Testing the textbook uncertainty estimate for a three-term power-law potential in three dimensions

(a) A particle in three dimensions has H = −∇² + V with V = 9r² + r/4 + 10/r² (ħ²/2m = 1). E₀ is its lowest energy with angular momentum ℓ = 1. The kinetic energy here is at least (25/4)/⟨r²⟩. Let C be the minimum over s > 0 of F = 25/(4s²) + V(s). Prove or refute the claim E₀ ≥ C.
(b) A particle in three dimensions has H = −∇² + V with V = 9r² + r/4 + 14/r² (ħ²/2m = 1). E₀ is its lowest energy with angular momentum ℓ = 2. The kinetic energy here is at least (49/4)/⟨r²⟩. Let C be the minimum over s > 0 of F = 49/(4s²) + V(s). Prove or refute the claim E₀ ≥ C.
(c) A particle in three dimensions has H = −∇² + V with V = 9r² + r/4 + 18/r² (ħ²/2m = 1). E₀ is its lowest energy with angular momentum ℓ = 3. The kinetic energy here is at least (81/4)/⟨r²⟩. Let C be the minimum over s > 0 of F = 81/(4s²) + V(s). Prove or refute the claim E₀ ≥ C.

Bounds, including those on C, are rounded outwards (lower ones down, upper ones up). Gaps and percentages come from the rounded numbers as printed.

(a) Writing ψ = rYf(r), with Y a spherical harmonic, makes f a radial function in 5 dimensions, with ∇²f = f″ + 4f′/r and weight r⁴.

Jensen's inequality would settle it if V were convex in r², but r/4 is concave in it. Here F = 9s² + s/4 + 65/(4s²), and
  s²(F − 391/16) = 9s⁴ + s³/4 − 391s²/16 + 65/4 = (s − 7/6)²(9s² + 85s/4 + 235/48) + 8(s − 35/32)² + 55/3456 ≥ 0
while F(6/5) = 324/25 + 3/10 + 1625/144 = 88361/3600 < 24.5448. So C is at most that, and at least 391/16 = 24.4375.

For real W(r), integrating ‖f′ + Wf‖² by parts gives H = A†A + U, with A = d/dr + W and U = V + div W − W², where div W = W′ + 4W/r (it is enough to treat f that vanish near r = 0). As A†A ≥ 0, E₀ ≥ inf U, and a number lies under U if the difference can be written with no negative term. With W = br + a/r, U = (9 − b²)r² + r/4 + 5b − 2ab + (−a² + 3a + 10)/r², and inf U is largest near a = −1.98 and b = 3.00. For W = 3r − 59/(30r),
  div W = 15 − 59/(10r²) and W² = 9r² − 59/5 + 3481/(900r²)
  U = r/4 + 134/5 + 209/(900r²)
  r²(U − 109/4) = r³/4 − 9r²/20 + 209/900 = (r − 6/5)²(r/4 + 3/20) + 73/4500 ≥ 0
so E₀ ≥ 109/4 = 27.25. That exceeds C, so the claim is true here.

Upper bound. The mean energy of any trial state is at least E₀. The state f = r² e^(−a²r²/2) has ⟨rⁿ⁺²⟩/⟨rⁿ⟩ = (n + 9)/(2a²) and ⟨r⟩ = 128/(35√π·a), and kinetic energy 23a²/14. So ⟨H⟩ = 23a²/14 + 81/(2a²) + 32/(35√π·a) + 20a²/7, which has a minimum near a = 1.74, and a = 26/15 gives E₀ ≤ 7774/1575 + 18225/1352 + 48/(91√π) + 2704/315 < 27.2977.

So 27.2500 ≤ E₀ ≤ 27.2977, a gap of 0.59% of the height above the bottom of the well (8.07). Numerically (uncertified) E₀ ≈ 27.29740. On the same scale the lower bound misses it by 0.59%, and the upper by 0.0037%. C ≈ 24.47614 lies below the numerical E₀ by 35% of that scale.

(b) Writing ψ = r²Yf(r), with Y a spherical harmonic, makes f a radial function in 7 dimensions, with ∇²f = f″ + 6f′/r and weight r⁶.

Jensen's inequality would settle it if V were convex in r², but r/4 is concave in it. Here F = 9s² + s/4 + 105/(4s²), and
  s²(F − 497/16) = 9s⁴ + s³/4 − 497s²/16 + 105/4 = (s − 13/10)²(9s² + 473s/20 + 46001/4400) + (5239/1100)(s − 349/260)² ≥ 0
while F(4/3) = 16 + 1/3 + 945/64 = 5971/192 < 31.0990. So C is at most that, and at least 497/16 = 31.0625.

For real W(r), integrating ‖f′ + Wf‖² by parts gives H = A†A + U, with A = d/dr + W and U = V + div W − W², where div W = W′ + 6W/r (it is enough to treat f that vanish near r = 0). With W = br + a/r, U = (9 − b²)r² + r/4 + 7b − 2ab + (−a² + 5a + 14)/r², and inf U is largest near a = −1.97 and b = 3.00. For W = 3r − 49/(25r),
  div W = 21 − 49/(5r²) and W² = 9r² − 294/25 + 2401/(625r²)
  U = r/4 + 819/25 + 224/(625r²)
  r²(U − 6657/200) = r³/4 − 21r²/40 + 224/625 = (r − 7/5)²(r/4 + 7/40) + 77/5000 ≥ 0
so E₀ ≥ 6657/200 = 33.285. That exceeds C, so the claim is true here.

Upper bound. The state f = r² e^(−a²r²/2) has ⟨rⁿ⁺²⟩/⟨rⁿ⟩ = (n + 11)/(2a²) and ⟨r⟩ = 256/(63√π·a), and kinetic energy 43a²/18. So ⟨H⟩ = 43a²/18 + 99/(2a²) + 64/(63√π·a) + 28a²/9, which has a minimum near a = 1.74, and a = 87/50 gives E₀ ≤ 36163/5000 + 13750/841 + 3200/(5481√π) + 5887/625 < 33.3308.

So 33.2850 ≤ E₀ ≤ 33.3308, a gap of 0.43% of the height above the bottom of the well (10.6). Numerically (uncertified) E₀ ≈ 33.33049. On the same scale the lower bound misses it by 0.43%, and the upper by 0.0029%. C ≈ 31.06713 lies below the numerical E₀ by 21% of that scale.

(c) Writing ψ = r³Yf(r), with Y a spherical harmonic, makes f a radial function in 9 dimensions, with ∇²f = f″ + 8f′/r and weight r⁸.

Jensen's inequality would settle it if V were convex in r², but r/4 is concave in it. Here F = 9s² + s/4 + 153/(4s²), and
  s²(F − 599/16) = 9s⁴ + s³/4 − 599s²/16 + 153/4 = (s − 17/12)²(9s² + 103s/4 + 8287/5952) + (31875/1984)(s − 1337/900)² ≥ 0
while F(7/5) = 441/25 + 7/20 + 3825/196 = 45944/1225 < 37.5054. So C is at most that, and at least 599/16 = 37.4375.

For real W(r), integrating ‖f′ + Wf‖² by parts gives H = A†A + U, with A = d/dr + W and U = V + div W − W², where div W = W′ + 8W/r (it is enough to treat f that vanish near r = 0). With W = br + a/r, U = (9 − b²)r² + r/4 + 9b − 2ab + (−a² + 7a + 18)/r², and inf U is largest near a = −1.97 and b = 3.00. For W = 3r − 59/(30r),
  div W = 27 − 413/(30r²) and W² = 9r² − 59/5 + 3481/(900r²)
  U = r/4 + 194/5 + 329/(900r²)
  r²(U − 118/3) = r³/4 − 8r²/15 + 329/900 = (r − 7/5)²(r/4 + 139/960) + (7/320)(r − 29/15)² ≥ 0
so E₀ ≥ 118/3 > 39.3333. That exceeds C, so the claim is true here.

Upper bound. The state f = r² e^(−a²r²/2) has ⟨rⁿ⁺²⟩/⟨rⁿ⟩ = (n + 13)/(2a²) and ⟨r⟩ = 1024/(231√π·a), and kinetic energy 71a²/22. So ⟨H⟩ = 71a²/22 + 117/(2a²) + 256/(231√π·a) + 36a²/11, which has a minimum near a = 1.74, and a = 26/15 gives E₀ ≤ 23998/2475 + 2025/104 + 640/(1001√π) + 2704/275 < 39.3608.

So 39.3333 ≤ E₀ ≤ 39.3608, a gap of 0.20% of the height above the bottom of the well (13.6). Numerically (uncertified) E₀ ≈ 39.36057. On the same scale the lower bound misses it by 0.20%, and the upper by 0.0017%. C ≈ 37.46647 lies below the numerical E₀ by 14% of that scale.